Carrying a lower bound's operators from one geometry to the next: one Si–C σ bond and one Si–H σ bond of the molecule CC[SiH2]C with its Si–C4 bond stretched to 4.30 Å

The molecule C₃H₁₀Si (SMILES CC[SiH2]C, with its heavy atoms numbered from the left), with its Si–C4 bond stretched from 1.90 to 4.30 Å. Bond lengths in Å: Si–H10 1.47. We keep 4 electrons in 4 atom-centred combinations of RHF/6-31G* orbitals, and freeze the other 38. They are 1 = sp(Si→H10), 2 = s(H10), 3 = sp(Si→C4), 4 = sp(C4→Si).

Let a_p and b_p remove an up and a down electron from orbital p, and E_pq = a_p†a_q + b_p†b_q. Then H = Σ h_pq E_pq + ½ Σ (pq|rs) (E_pq E_rs − δ_qr E_ps) is defined by these rounded integrals, with h_pq = h_qp and (pq|rs) = (qp|rs) = (rs|pq). Any others are set to zero. That can drop small repulsion integrals, apart from their mean field, which we add to h. With that and the rounding, this H is only a model of the active space. Energies are in millihartree.
h11 = −1124, h22 = −1276, h33 = −1043, h44 = −826, h12 = −337, h13 = −99, h14 = −1, h23 = 21, h24 = −1, h34 = −18
(11|11) = 483, (11|22) = 399, (11|33) = 343, (11|44) = 134, (22|22) = 786, (22|33) = 257, (22|44) = 117, (33|33) = 390, (33|44) = 172, (44|44) = 554
(12|12) = 15, (13|13) = 34, (23|23) = 5, (34|34) = 4
(11|12) = 26, (11|13) = 17, (11|23) = −5, (11|34) = −11, (22|12) = 15, (22|13) = 9, (22|14) = 2, (22|23) = −23, (22|24) = −4, (22|34) = −7, (33|12) = −4, (33|13) = 20, (33|14) = −2, (33|23) = 7, (33|34) = −3, (44|12) = −2, (44|13) = 6, (44|23) = 3, (44|34) = −7
(12|13) = 2, (12|23) = −3, (13|14) = −3, (13|23) = −2

E₀ is the lowest energy of this finite-basis H for N↑ = 2 up and N↓ = 2 down electrons. Write u_p = a_p†a_p and d_p = b_p†b_p for the occupations. ⟨H⟩ is linear in the moments, the expectation values of normal-ordered products, which make up the reduced density matrices (RDMs). As H is real, we can take the state to be real, so that a product and its adjoint have the same moment. We also average every state over exchanging up and down, so that ⟨d1⟩ = ⟨u1⟩ and so on. Minimizing ⟨H⟩ over all values of the moments that meet a chosen set of necessary conditions is a semidefinite program, and gives a lower bound (the variational 2-RDM method, or bootstrap).

The N-representability conditions that we impose are:
- Sum rules: ⟨(N↑ − 2)X⟩ = ⟨(N↓ − 2)X⟩ = 0, where X is 1, a_p†a_q or b_p†b_q.
- Box bounds: a product of occupations has a moment between 0 and 1, and any other moment is within ±0.5.
- ⟨A†A⟩ ≥ 0 for each single operator A that is a product of one or two creators or annihilators.
- The square O†O has ⟨O†O⟩ ≥ 0 for every real combination O of the operators in a chosen basis, so that their moment matrix ⟨A†B⟩ is positive semidefinite. It has a block for each way of changing N↑ and N↓, up to exchanging them: a†a (with b†b and 1), a†b, aa, ba, a†a†, a†b†, a and a†. Complete blocks give the P (pair), Q (hole pair) and G (particle–hole) conditions.

This H is small enough to diagonalize, so we do that first. To make a trial state, we take the main kets of the exact lowest state, and optimize and round their amplitudes. This trial state, which we don't normalize, gives an upper bound. In its kets, pq creates the singlet pair a_p†b_q† + a_q†b_p†, and pp creates a_p†b_p†.
ψ = 100|12 34⟩ + 95|22 34⟩ + 73|11 34⟩ + 28|12 44⟩ + 25|22 44⟩ + 22|11 44⟩ + 21|12 33⟩ + 21|22 33⟩ + 15|11 33⟩ − 14|11 24⟩ − 13|24 33⟩ + 11|14 22⟩ − 7|14 33⟩ + 2|23 44⟩
Its energy is U ≈ −3415.427, and its correlation energy, counted from the determinant of its most occupied natural orbitals, is 102. The orbitals hold 0.90, 1.11, 0.98 and 1.02 electrons, each rounded separately. By the gap we mean U minus the lower bound, and by a gain or loss a rise or fall of the lower bound. We also solve with complete blocks beforehand, and use that bound and E₀ to judge our progress and decide when to stop.

We start with these operators in the basis:
Complete blocks: aa, ba, a†a†, a†b†
The bound is then −3427.30.

At each step we look for single operators or small groups that would rule out the current minimizer, and shortlist them, mainly by cheap estimates that use ψ. We try each candidate by solving again, and keep the one that raises the bound most per operator. Those that we show or work through are picked afterwards: the winner, and a sample that favours large gains and violations. Choices are made before rounding, and ties or very near ties are broken arbitrarily. Gains, losses and computed bounds follow from the rounded gaps, so a very small gain or loss shows as zero. Moments, matrix entries, weights and other diagnostics are each rounded from unrounded values, so they can disagree in the last digits, or show as zero when small. Numbers are computed in floating point unless they are called proved. Proved bounds are rounded outwards, and the windows between them come from the printed numbers, as do percentages. By the minimizer we mean the optimal moments, taken near their analytic centre if they aren't unique.

The dual solution is a certificate: it writes ⟨H⟩ as the bound plus nonnegative terms, such as weighted squares. A term's slack is its value in ψ, so the slacks add up to the gap and show where the bound, or ψ, falls short. In a tight certificate, an operator's square can therefore have a large weight only if the operator nearly annihilates ψ. A certificate's split into squares isn't unique, so squares that we quote in different places can come from different splits. If a square averages to −v at the minimizer, forcing it up to zero should raise the bound by about kv²/2, where k is its stiffness. A new operator often gains more than that, since it allows other squares too. One extra solve gives the stiffness of every square: 1/k = gᵀ(∇²Φ)⁻¹g, where g is the gradient of that average with respect to the independent moments, and Φ = −μ Σ log det is the interior-point solver's barrier, summed over the blocks and scalar inequalities, at the central path's point with μ = gap/200.

Step 1. The gap is 11.87. We try 18 candidates, and show 9.
Slack in each block or other part of the certificate, leaving out any that rounds to zero: aa 2.1, ba 3.9, a†a† 2.1, a†b† 3.8.
Terms with most slack, taking at most one from each block: the square of b3a1 + b1a3 − 0.7 b3a2 − 0.7 b2a3 + … with weight 61 has 1.7; the square of a1†b3† + a3†b1† + 0.86 a2†b3† + 0.86 a3†b2† + … with weight 47 has 1.4; the square of a3a1 − 0.69 a3a2 + 0.58 a4a2 − 0.54 a4a1 + … with weight 43 has 1.1.
(a) The minimizer has ⟨u1u4⟩ = 0.287 (0.23 in ψ), ⟨u1d4⟩ = 0.268 (0.23 in ψ), ⟨u1⟩ = 0.449, ⟨u4⟩ = 0.507, ⟨u1u2⟩ = 0.00, ⟨u4d4⟩ = 0.036, ⟨u4a1†a2⟩ = 0.250 and ⟨d4a1†a2⟩ = 0.247. For O = u1 + 0.9 a2†a1 − 0.9 u4 − 0.8 d4,
⟨O†O⟩ = ⟨u1⟩ + 0.81[⟨u1⟩ − ⟨u1u2⟩] + 1.45⟨u4⟩ − 1.8⟨u1u4⟩ − 1.6⟨u1d4⟩ − 1.62⟨u4a1†a2⟩ − 1.44⟨d4a1†a2⟩ + 1.44⟨u4d4⟩ = 1.548 (diagonal) − 1.654 (cross terms) = −0.106, against 0.066 in ψ.
Adding u1, a2†a1, u4 and d4 would give the enlarged matrix the lowest eigenvalue −0.034, whose eigenvector's square has stiffness 4500, which suggests a gain of 2.6. They gain 2.84.
(b) The minimizer has ⟨u3d4⟩ = 0.472 (0.467 in ψ). For A = a4†b3 and B = a4†b4,
⟨A†A⟩ = ⟨u3⟩ − ⟨u3d4⟩ = 0.0195
⟨A†B⟩ = ⟨a3†a4⟩ − ⟨d4a3†a4⟩ = 0.1014, ⟨B†B⟩ = ⟨u4⟩ − ⟨u4d4⟩ = 0.471
So O = A − 0.2B has ⟨O†O⟩ = −0.0022, against 0.0033 in ψ.
Adding a4†b3 and a4†b4 would give eigenvalue −0.0023 and stiffness 24000, so we expect 0.06. They gain 0.07.
Gains from other candidates: u1, u4, d2 and d3 → 0.89; a1†b1, a1†b2 and a2†b1 → 0.53; a1†b1 and a2†b1 → 0.35; a1†b1 and a2†b2 → 0.14; a2†b1 and a2†b2 → 0.11; a3†b3 and a4†b3 → 0.09; a3†b3 and a4†b4 → 0.03.
We keep u1, a2†a1, u4 and d4. The new certificate has u4 in the square of u1 + 0.99 a2†a1 − 0.92 u4 − 0.87 d4, with weight 38.

Step 2. The gap is 9.03. We try 34 candidates, and show 8.
The off-diagonal moments that lower the minimizer's energy most, relative to ψ, are ⟨a3†a4⟩ = 0.253 (0.228 in ψ; coefficient −72 in ⟨H⟩, counting every term with this moment), ⟨u1a3†a4⟩ = 0.137 (0.103 in ψ; coefficient −32 in ⟨H⟩) and ⟨a1†a3⟩ = 0.0599 (0.0583 in ψ; coefficient −396 in ⟨H⟩).
add | lowest eigenvector of the enlarged matrix | eigenvalue −v | eigenvector's square in ψ | k | kv²/2 | gain
1 | 0.6 a2†a1 + 0.6 u1 − 0.4 u4 − 0.2 + … | −0.0016 | 0.014 | 230000 | 0.29 | 0.23
a1†a2 | 0.7 u1 + 0.4 a2†a1 − 0.4 u4 − 0.3 a1†a2 + … | −0.0071 | 0.012 | 140000 | 3.5 | 1.14
a1†a2, d1 | 0.7 u1 − 0.4 u4 − 0.4 d4 + 0.3 a2†a1 + … | −0.020 | 0.012 | 29000 | 5.8 | 2.52
u3, b1†b2, d2 | 0.5 u1 + 0.5 a2†a1 − 0.4 d2 − 0.4 d4 + … | −0.031 | 0.011 | 15000 | 7.2 | 5.70
b1†b2, d2, d3 | 0.5 u1 − 0.5 d2 + 0.4 a2†a1 − 0.4 u4 + … | −0.035 | 0.014 | 9500 | 5.8 | 5.46
d2 | 0.6 u1 + 0.6 a2†a1 − 0.4 u4 − 0.3 d2 + … | −0.019 | 0.016 | 27000 | 4.9 | 2.13
a1†b1, a1†b2, a2†b1 | 0.7 a1†b1 + 0.6 a2†b1 − 0.4 a1†b2 | −0.0087 | 0.0021 | 75000 | 2.8 | 3.07
a1†b1, a2†b1 | 0.8 a2†b1 + 0.6 a1†b1 | −0.0079 | 0.0021 | 65000 | 2.0 | 2.20
We keep d2, which counts the down electrons in s(H10).

In tables, O combines the new operators, and perhaps some already in the basis, so that its square has a negative average at the minimizer.

Steps 3 and 4, showing only what we keep:
step | gap | add | O | ⟨O†O⟩ | in ψ | gain
3 | 6.90 | b1†b2 | u1 − d2 + 0.9 a2†a1 − 0.7 b1†b2 | −0.018 | 0.0064 | 3.27
4 | 3.63 | a3†a1 | u1 − d2 + 0.9 a2†a1 − 0.7 b1†b2 + 0.2 a3†a1 | −0.0046 | 0.0042 | 0.80

With 7 operators added, the gap is 2.825. We stop here, and accept this gap against the 0.862 that complete blocks would leave. We try removing each operator in turn, and drop 10 that add little. We keep these, with a gap of 2.883:
Complete blocks: a†a†
Block a†a: u1, a2†a1, a3†a1, u4, b1†b2, d2, d4
Block ba: all but b1a2, b4a2 and b4a3
Block a†b†: all but a2†b4†

The sum-of-squares certificate for the conditions that we chose, rounded to rational numbers and verified in exact arithmetic, proves E₀ ≥ −3418.310. These are some of its main squares:
weight | operator | slack
376 | a2†b2† + 0.54 a1†b2† + 0.53 a2†b1† + 0.38 a1†b1† + … | 0.24
256 | b2a2 − 0.88 b2a1 − 0.11 b3a2 + 0.1 b3a1 + … | 0.09
190 | u1 + 0.95 a2†a1 − 0.88 d2 − 0.61 b1†b2 + … | 0.46
127 | a1†b2† − 0.73 a2†b1† + 0.28 a1†b1† + 0.26 a3†b2† + … | 0.08
The operator a2†b2† + 0.9 a1†b2† puts an electron into the bonding combination of s(H10) and sp(Si→H10), φ2 + 0.9φ1 (where φ_p is orbital p), which already holds 0.99 up electrons. So its square averages to only 0.010 in ψ, against 0.15 for a2†b2† alone.
The operator b2a2 − 1.1 b2a1 takes an electron from the antibonding combination of s(H10) and sp(Si→H10), φ2 − 1.1φ1, which holds only 0.013 up electrons. So its square averages to only 0.010 in ψ, against 0.26 for b2a2 alone.
The operator a1†b1† + 1.1 a1†b2† puts an electron into the bonding combination of sp(Si→H10) and s(H10), φ1 + 1.1φ2, which already holds 0.99 down electrons. So its square averages to only 0.012 in ψ, against 0.26 for a1†b1† alone.

With the trial state, we have proved −3418.310 ≤ E₀ ≤ −3415.426, a window of 2.884, or 2.8% of ψ's correlation energy. Our earlier diagonalization gave E₀ ≈ −3415.755, so the lower bound is off by 2.555 and the upper by 0.329.

The next geometry: one Si–C σ bond and one Si–H σ bond of the molecule CC[SiH2]C with its Si–C4 bond stretched to 2.55 Å. We number each geometry's orbitals to match the last as well as we can, by their names, integrals and mean-field density, and carry each operator over by those numbers. H now has these integrals:
h11 = −1210, h22 = −1339, h33 = −1216, h44 = −1157, h12 = −332, h13 = −125, h14 = −5, h23 = 9, h24 = −1, h34 = −153
(11|11) = 481, (11|22) = 399, (11|33) = 368, (11|44) = 219, (22|22) = 785, (22|33) = 271, (22|44) = 175, (33|33) = 449, (33|44) = 307, (44|44) = 645
(12|12) = 15, (13|13) = 39, (14|14) = 2, (23|23) = 5, (34|34) = 10
(11|12) = 25, (11|13) = 19, (11|23) = −5, (11|24) = −2, (11|34) = −6, (22|12) = 15, (22|13) = 13, (22|14) = 2, (22|23) = −21, (22|24) = −3, (22|34) = −6, (33|12) = −4, (33|13) = 25, (33|14) = −3, (33|23) = 6, (33|34) = 15, (44|12) = −5, (44|13) = 16, (44|14) = −7, (44|23) = 5
(12|13) = 3, (12|23) = −3, (12|34) = −2, (13|14) = −5, (13|23) = −3, (13|34) = 3

As before, we first diagonalize H, solve with complete blocks, and make a trial state:
ψ = 50|12 34⟩ + 49|22 34⟩ + 42|12 44⟩ + 40|22 44⟩ + 36|11 34⟩ + 31|11 44⟩ + 28|12 33⟩ + 28|22 33⟩ + 19|11 33⟩ − 6|11 24⟩ − 6|24 33⟩ + 5|14 22⟩ + 4|23 44⟩ − 3|11 23⟩ − 3|14 33⟩ + 2|13 22⟩ + 2|13 44⟩
Its energy is U ≈ −3952.361, and its correlation energy, counted from the determinant of its most occupied natural orbitals, is 33. The orbitals hold 0.88, 1.12, 0.87 and 1.13 electrons.

With the same 41 operators, the bound is −3956.32 and the gap is 3.96. This is what removing some of them would lose, for the last H and for this one:
operator | loss before | loss now
a3†a1 | 0.82 | 0.83
b2a2 | 102.9 | 51.7
b3a3 | 4.31 | 4.90
b2a4 | 0.50 | 0.30
b4a4 | 5.93 | 12.00
a4†b1† | 0.13 | 0.02
a4†b2† | 0.44 | 0.22

Step 1. The gap is 3.96. We try 34 candidates, and show 6.
Terms with most slack: the square of b2a1 + 0.81 b1a3 + 0.8 b3a1 − 0.8 b2a2 + … with weight 44 has 0.9; the square of u1 + 0.95 a2†a1 − 0.93 d2 − 0.63 b1†b2 + … with weight 231 has 0.6; the square of a2†b2† + 0.54 a1†b2† + 0.41 a2†b1† + 0.36 a4†b4† + … with weight 258 has 0.39.
Off the diagonal, the energy is lowered most by ⟨a3†a4⟩ = 0.464 (0.460 in ψ; coefficient −612 in ⟨H⟩), ⟨a1†b3†b1a3⟩ = −0.018 (0.000 in ψ; coefficient 78 in ⟨H⟩), ⟨d2a1†a3⟩ = 0.020 (0.029 in ψ; coefficient 52 in ⟨H⟩) and ⟨u2a3†a4⟩ = 0.274 (0.259 in ψ; coefficient −24 in ⟨H⟩).
add | eigenvector | −v | in ψ | k | kv²/2 | gain
a1†a2, u2, a4†a3 | 0.5 u1 − 0.4 a1†a2 + 0.4 a4†a3 − 0.4 u4 + … | −0.013 | 0.0051 | 5300 | 0.45 | 0.83
a4†a3 | 0.5 u1 + 0.5 a2†a1 − 0.4 d2 + 0.4 a4†a3 + … | −0.0051 | 0.0037 | 27000 | 0.35 | 0.37
d1 | 0.6 u1 + 0.6 a2†a1 − 0.5 d2 − 0.2 d1 + … | −0.00062 | 0.0012 | 360000 | 0.07 | 0.17
b3†b4 | 0.6 d2 + 0.5 b1†b2 − 0.4 u1 − 0.2 b3†b4 + … | −0.0017 | 0.0032 | 39000 | 0.06 | 0.17
b1a2 | 0.6 b1a2 + 0.5 b2a4 − 0.5 b1a4 − 0.3 b2a1 + … | −0.0015 | 0.0031 | 23000 | 0.03 | 0.05
a2†b4† | 0.5 a2†b4† − 0.5 a4†b2† + 0.3 a1†b4† − 0.3 a4†b1† + … | −0.0020 | 0.0019 | 0.50 | <0.01 | 0.00
We keep a4†a3, which moves an electron from sp(Si→C4) to sp(C4→Si). The operator a4†a3 − 0.9 u4 takes an electron from the antibonding combination of sp(Si→C4) and sp(C4→Si), φ3 − 0.9φ4, which holds only 0.04 up electrons. So its square averages to only 0.061 in ψ, against 0.43 for a4†a3 alone. The new certificate has a4†a3 in the square of u1 + 0.95 a2†a1 − 0.94 d2 − 0.09 u4 + 0.06 a4†a3 + …, with weight 227, and its cross terms with a4†a3 supply all of the coefficient −24 of ⟨d2a3†a4⟩ in ⟨H⟩.

Step 2. The gap is 3.59. We try 34 candidates, and show 7.
Slack by part: a†a 0.49, ba 2.04, a†a† 0.32, a†b† 0.74.
(a) The minimizer has ⟨u1d2⟩ = 0.297 (0.288 in ψ) and ⟨d1a1†a2⟩ = 0.2041 (0.2066 in ψ; coefficient 100 in ⟨H⟩). For A = a1†b1 and B = a1†b2,
⟨A†A⟩ = ⟨u1⟩ − ⟨u1d1⟩ = 0.289
⟨A†B⟩ = ⟨a1†a2⟩ − ⟨d1a1†a2⟩ = 0.2800, ⟨B†B⟩ = ⟨u2⟩ − ⟨u1d2⟩ = 0.263
So O = A − B has ⟨O†O⟩ = −0.0080, against 0.0029 in ψ.
Adding a1†b1 and a1†b2 would give eigenvalue −0.0045 and stiffness 48000, so we expect 0.49. They gain 0.45.
(b) The minimizer has ⟨a1†b2†b1a2⟩ = 0.2948 (0.285 in ψ; coefficient 30 in ⟨H⟩), ⟨d1a1†a2⟩ = 0.2041 (0.2066 in ψ; coefficient 100 in ⟨H⟩), ⟨u1⟩ = 0.4404, ⟨u2⟩ = 0.5596, ⟨u1u2⟩ = 0.0025, ⟨u1d1⟩ = 0.1514 and ⟨a1†a2⟩ = 0.4841. For O = u1 − a1†a2 − d1 + b1†b2,
⟨O†O⟩ = 2⟨u1⟩ + 2[⟨u2⟩ − ⟨u1u2⟩] − 4⟨a1†a2⟩ − 2⟨u1d1⟩ + 4⟨d1a1†a2⟩ − 2⟨a1†b2†b1a2⟩ = 0.8808 + 1.1142 − 1.9364 − 0.3028 + 0.8164 − 0.5896 = −0.0174, against 0.0058 in ψ.
Adding a1†a2 and d1 would give eigenvalue −0.0066 and stiffness 15000, so we expect 0.33. They gain 0.65, and separately they gain 0.01 and 0.16.
Gains from other candidates: a1†a2, d1 and b4†b3 → 0.67; b1†b4 → 0.17; b2†b4 → 0.17; b1a2 → 0.03; a2†b4† → 0.00.
We keep a1†a2 and d1. The operator a1†a2 − 1.1 u1 takes an electron from the antibonding combination of s(H10) and sp(Si→H10), φ2 − 1.1φ1, which holds only 0.011 up electrons. So its square averages to only 0.021 in ψ, against 0.56 for a1†a2 alone. The new certificate has a1†a2 in the square of u1 + 0.63 a2†a1 − 0.6 d2 − 0.36 a1†a2 + …, with weight 382, and its cross terms with a1†a2 supply −279 of the coefficient −1328 of ⟨a1†a2⟩ in ⟨H⟩.

Step 3. The gap is 2.938. We try 32 candidates, and show 7.
Terms with most slack: the square of b3a1 + 0.98 b1a3 − 0.64 b1a1 − 0.51 b2a3 + … with weight 26 has 0.7; the square of u1 + 0.66 a2†a1 − 0.63 d2 − 0.33 a1†a2 + … with weight 426 has 0.6.
add | eigenvector | −v | in ψ | k | kv²/2 | gain
a1†a3 | 0.7 u1 − 0.4 a1†a2 − 0.4 d1 − 0.04 a1†a3 + … | −0.00043 | 0.00067 | 1500000 | 0.14 | 0.236
u2 | 0.6 u1 − 0.5 a1†a2 + 0.4 a2†a1 − 0.3 u2 + … | −0.00022 | 0.00083 | 810000 | 0.020 | 0.081
a3†a4 | 0.5 u1 − 0.5 d1 − 0.4 d2 + 0.2 a3†a4 + … | −0.00079 | 0.00095 | 35000 | 0.011 | 0.017
b4†b3 | 0.4 a4†a3 − 0.4 b1†b2 − 0.4 b4†b3 + 0.4 d1 + … | −0.0016 | 0.0012 | 13000 | 0.017 | 0.021
a2†b1, a2†b2, a4†b3 | 0.8 a2†b1 − 0.5 a2†b2 + 0.3 a4†b3 | −0.0066 | 0.010 | 9600 | 0.21 | 0.225
b4a2 | 0.6 b4a2 − 0.5 b2a4 − 0.4 b4a1 + 0.4 b1a4 + … | −0.021 | 0.0086 | 0.32 | <0.001 | 0.002
a2†b4† | 0.6 a2†b4† − 0.6 a4†b2† + 0.3 a1†b4† − 0.3 a4†b1† + … | −0.014 | 0.0088 | 0.20 | <0.001 | 0.000
We keep a1†a3, which moves an electron from sp(Si→C4) to sp(Si→H10).

Step 4. The gap is 2.702. We try 32 candidates, and show 8.
add | eigenvector | −v | in ψ | k | kv²/2 | gain
u2, a3†a4 | 0.5 u4 − 0.5 u2 − 0.4 a1†a2 + 0.3 a2†a1 + … | −0.0025 | 0.00065 | 7200 | 0.023 | 0.046
a2†a3 | 0.6 b1†b2 − 0.5 d1 − 0.4 a1†a2 − 0.2 a2†a3 + … | −0.00057 | 0.0020 | 150000 | 0.024 | 0.034
b4†b1, b4†b2 | 0.4 b1†b2 − 0.4 a2†a1 + 0.4 d2 − 0.4 u1 + … | −0.00087 | 0.0022 | 85000 | 0.032 | 0.076
b4†b3 | 0.4 b1†b2 − 0.4 a4†a3 + 0.4 b4†b3 − 0.4 a1†a2 + … | −0.0024 | 0.0011 | 13000 | 0.037 | 0.035
a2†b1, a2†b2, a4†b3 | 0.8 a2†b1 − 0.5 a2†b2 + 0.3 a4†b3 | −0.0076 | 0.010 | 9400 | 0.27 | 0.261
a2†b1, a4†b3, a4†b4 | 0.9 a4†b3 − 0.5 a4†b4 + 0.2 a2†b1 | −0.0068 | 0.010 | 9000 | 0.21 | 0.247
b4a2 | 0.5 b4a2 − 0.5 b2a4 − 0.4 b4a1 + 0.4 b1a4 + … | −0.021 | 0.0087 | 0.30 | <0.001 | 0.002
a2†b4† | 0.6 a2†b4† − 0.6 a4†b2† + 0.3 a1†b4† − 0.3 a4†b1† + … | −0.016 | 0.0082 | 0.19 | <0.001 | 0.000
We keep a2†b1, a2†b2 and a4†b3. To see why a2†b1 and a2†b2 go together, note that a2†b1|11 34⟩ = a2†b2|12 34⟩. These kets have amplitudes 36 and 50 in ψ, so they cancel in a2†b1 − 0.72 a2†b2. Its square averages to 0.0027 in ψ, against 0.15 for a2†b1 alone. The new certificate has a2†b2 in the square of a2†b1 − 0.7 a2†b2 + 0.18 a4†b3, with weight 53.

Step 5. The gap is 2.441. We try 41 candidates, and show 7.
add | eigenvector | −v | in ψ | k | kv²/2 | gain
a4†a2, b4†b1, b4†b2 | 0.5 b4†b1 + 0.5 a3†a1 + 0.5 a4†a2 − 0.5 b4†b2 + … | −0.0063 | 0.011 | 0.50 | <0.001 | 0.087
b2†b1 | 0.6 d2 − 0.5 b2†b1 − 0.4 u1 + 0.4 b1†b2 + … | −0.00048 | 0.00066 | 770000 | 0.089 | 0.145
b2†b4 | 0.6 b1†b2 − 0.4 d1 − 0.4 a2†a1 − 0.05 b2†b4 + … | −0.00050 | 0.0012 | 100000 | 0.013 | 0.026
b4†b3 | 0.5 b1†b2 − 0.4 a4†a3 + 0.4 b4†b3 − 0.3 a1†a2 + … | −0.0027 | 0.0012 | 6700 | 0.024 | 0.021
a1†b3 | 0.8 a2†b1 − 0.6 a2†b2 + 0.1 a4†b3 + 0.1 a1†b3 | −0.0025 | 0.0026 | 140000 | 0.44 | 0.332
a4†b4 | 0.6 a4†b3 + 0.6 a2†b1 − 0.4 a2†b2 − 0.3 a4†b4 | −0.012 | 0.0018 | 1.4 | <0.001 | 0.030
a2†b4† | 0.6 a2†b4† − 0.6 a4†b2† + 0.3 a1†b4† − 0.3 a4†b1† + … | −0.0015 | 0.0084 | 0.16 | <0.001 | 0.000
We keep a1†b3, which moves an electron from sp(Si→C4) to sp(Si→H10) and flips its spin.

With 8 operators added, the gap is 2.109. We stop here, and accept this gap against the 0.613 that complete blocks would leave. We try removing each operator in turn, and drop a4†b1†, which adds little. The gap is then 2.136.

The sum-of-squares certificate for the conditions that we chose, rounded to rational numbers and verified in exact arithmetic, proves E₀ ≥ −3954.498. These are some of its main squares:
weight | operator | slack
358 | u1 + 0.65 a2†a1 − 0.61 d2 − 0.32 a1†a2 + … | 0.43
294 | a2†b2† + 0.47 a2†b1† + 0.43 a1†b2† + 0.19 a1†b1† + … | 0.21
275 | b2a1 − 0.97 b2a2 + 0.17 b3a2 − 0.13 b3a1 + … | 0.10
216 | b3a4 − 0.9 b4a4 − 0.44 b3a3 − 0.11 b2a4 + … | 0.15
Note that a2†b2†|11 34⟩ = −a2†b1†|12 34⟩. These kets have amplitudes 36 and 50 in ψ, so they cancel in a2†b2† + 0.72 a2†b1†. Its square averages to 0.0009 in ψ, against 0.15 for a2†b2† alone.

With the trial state, we have proved −3954.498 ≤ E₀ ≤ −3952.361, a window of 2.137, or 6.5% of ψ's correlation energy. Our earlier diagonalization gave E₀ ≈ −3952.554, so the lower bound is off by 1.944 and the upper by 0.193.

The next geometry: one Si–C σ bond and one Si–H σ bond of the molecule CC[SiH2]C with its Si–C4 bond stretched to 2.20 Å. H now has these integrals:
h11 = −1243, h22 = −1360, h33 = −1262, h44 = −1296, h12 = −331, h13 = −135, h14 = −12, h23 = 1, h24 = −3, h34 = −239
(11|11) = 480, (11|22) = 399, (11|33) = 379, (11|44) = 248, (22|22) = 785, (22|33) = 279, (22|44) = 194, (33|33) = 466, (33|44) = 352, (44|44) = 694
(12|12) = 15, (13|13) = 41, (14|14) = 3, (23|23) = 5, (34|34) = 14
(11|12) = 25, (11|13) = 21, (11|14) = 3, (11|23) = −4, (11|24) = −2, (22|12) = 15, (22|13) = 16, (22|14) = 2, (22|23) = −20, (22|34) = −4, (33|12) = −4, (33|13) = 27, (33|14) = −3, (33|23) = 5, (33|34) = 26, (44|12) = −7, (44|13) = 20, (44|14) = −12, (44|23) = 5, (44|34) = 9
(12|13) = 4, (12|23) = −2, (12|34) = −2, (13|14) = −5, (13|23) = −4, (13|34) = 5

As before, we first diagonalize H, solve with complete blocks, and make a trial state:
ψ = 100|12 44⟩ + 99|12 34⟩ + 98|22 34⟩ + 96|22 44⟩ + 73|11 44⟩ + 70|11 34⟩ + 60|22 33⟩ + 59|12 33⟩ + 41|11 33⟩ − 11|11 24⟩ + 9|14 22⟩ − 9|24 33⟩ + 8|23 44⟩ − 5|11 23⟩ − 5|14 33⟩ + 4|13 22⟩ + 4|13 44⟩ − 2|33 44⟩
Its energy is U ≈ −4220.417, and its correlation energy, counted from the determinant of its most occupied natural orbitals, is 24. The orbitals hold 0.87, 1.13, 0.81 and 1.19 electrons.

With the same 48 operators, the bound is −4222.318 and the gap is 1.901. This is what removing some of them would lose, for the last H and for this one:
operator | loss before | loss now
a2†b1 | 0.605 | 0.626
b3a1 | 8.05 | 7.90
a2†a3† | 2.04 | 1.44
a3†b2† | 0.310 | 0.288
a4†b3† | 16.65 | 22.37
a4†b4† | 17.76 | 15.31

We add nothing here, and accept this gap against the 0.468 that complete blocks would leave. We try removing each operator in turn, and drop a2†b1†, which adds little. The gap is then 1.916.

The sum-of-squares certificate for the conditions that we chose, rounded to rational numbers and verified in exact arithmetic, proves E₀ ≥ −4222.334. These are some of its main squares:
weight | operator | slack
399 | u1 + 0.66 a2†a1 − 0.63 d2 − 0.32 a1†a2 + … | 0.30
347 | b3a4 − 0.75 b4a4 − 0.43 b3a3 − 0.08 b1a1 + … | 0.11
303 | a1†b2† + 0.75 a2†b2† + 0.48 a1†b1† − 0.17 a2†b3† + … | 0.08
266 | b2a2 − 0.95 b2a1 + 0.15 b3a1 − 0.14 b3a2 + … | 0.10

With the trial state, we have proved −4222.334 ≤ E₀ ≤ −4220.416, a window of 1.918, or 8.0% of ψ's correlation energy. Our earlier diagonalization gave E₀ ≈ −4220.505, so the lower bound is off by 1.829 and the upper by 0.089.

The next geometry: one Si–C σ bond and one Si–H σ bond of the molecule CC[SiH2]C. H now has these integrals:
h11 = −1267, h22 = −1379, h33 = −1275, h44 = −1443, h12 = −332, h13 = −143, h14 = −17, h23 = −10, h24 = −5, h34 = −338
(11|11) = 480, (11|22) = 399, (11|33) = 389, (11|44) = 278, (22|22) = 783, (22|33) = 288, (22|44) = 213, (33|33) = 471, (33|44) = 392, (44|44) = 738
(12|12) = 15, (13|13) = 45, (14|14) = 4, (23|23) = 5, (34|34) = 18
(11|12) = 24, (11|13) = 23, (11|14) = 5, (11|23) = −4, (11|34) = 3, (22|12) = 15, (22|13) = 20, (22|14) = 3, (22|23) = −18, (22|34) = −3, (33|12) = −3, (33|13) = 27, (33|14) = −3, (33|23) = 4, (33|34) = 35, (44|12) = −8, (44|13) = 25, (44|14) = −19, (44|23) = 4, (44|34) = 20
(12|13) = 5, (12|23) = −2, (12|34) = −3, (13|14) = −5, (13|23) = −3, (13|24) = −2, (13|34) = 6, (14|34) = −2

As before, we first diagonalize H, solve with complete blocks, and make a trial state:
ψ = 100|12 44⟩ + 99|22 44⟩ + 86|12 34⟩ + 86|22 34⟩ + 71|11 44⟩ + 60|11 34⟩ + 54|22 33⟩ + 53|12 33⟩ + 36|11 33⟩ − 9|11 24⟩ + 7|14 22⟩ − 7|24 33⟩ + 6|23 44⟩ − 4|11 23⟩ − 4|14 33⟩ + 3|13 22⟩ + 3|13 44⟩ − 2|33 44⟩
Its energy is U ≈ −4508.780, and its correlation energy, counted from the determinant of its most occupied natural orbitals, is 18.5. The orbitals hold 0.86, 1.15, 0.74 and 1.26 electrons, each rounded separately.

With the same 47 operators, the bound is −4510.745 and the gap is 1.965. This is what removing some of them would lose, for the last H and for this one:
operator | loss before | loss now
a1†a2 | 24.84 | 25.09
u4 | 0.754 | 0.219
b1†b2 | 23.85 | 23.66
d4 | 1.73 | 1.17
a2†b1 | 0.624 | 1.006
b2a1 | 4.37 | 1.36
b2a2 | 3.45 | 0.932
a2†a3† | 1.51 | 0.785
a1†b2† | 22.25 | 11.14
a3†b2† | 0.615 | 0.638

We add nothing here, and accept this gap against the 0.569 that complete blocks would leave. We try removing each operator in turn, and drop a2†a4†, which adds little. The gap is then 2.003.

The sum-of-squares certificate for the conditions that we chose, rounded to rational numbers and verified in exact arithmetic, proves E₀ ≥ −4510.783. These are some of its main squares:
weight | operator | slack
556 | u1 + 0.63 a2†a1 − 0.61 d2 − 0.37 a1†a2 + … | 0.26
506 | b3a4 − 0.64 b4a4 − 0.43 b3a3 + 0.09 b4a1 + … | 0.11
266 | a3†b3† + 0.59 a4†b3† + 0.55 a3†b4† + 0.14 a1†b3† + … | 0.06
219 | b2a2 − 0.91 b2a1 + 0.14 b3a3 − 0.1 b1a1 + … | 0.08

With the trial state, we have proved −4510.783 ≤ E₀ ≤ −4508.779, a window of 2.004, or 11% of ψ's correlation energy. Our earlier diagonalization gave E₀ ≈ −4508.931, so the lower bound is off by 1.852 and the upper by 0.152.

Here is a summary, with the gap that each H has if we give it the final basis, or complete blocks:
Si–C4 in Å | gap at first | added | dropped | kept | gap then | with the final basis | with complete blocks
4.3 | 11.87 | 7 | 10 | 41 | 2.883 | 2.681 | 0.862
2.55 | 3.96 | 8 | 1 | 48 | 2.136 | 2.293 | 0.613
2.2 | 1.901 | 0 | 1 | 47 | 1.916 | 1.963 | 0.468
1.9 | 1.965 | 0 | 1 | 46 | 2.003 | 2.003 | 0.569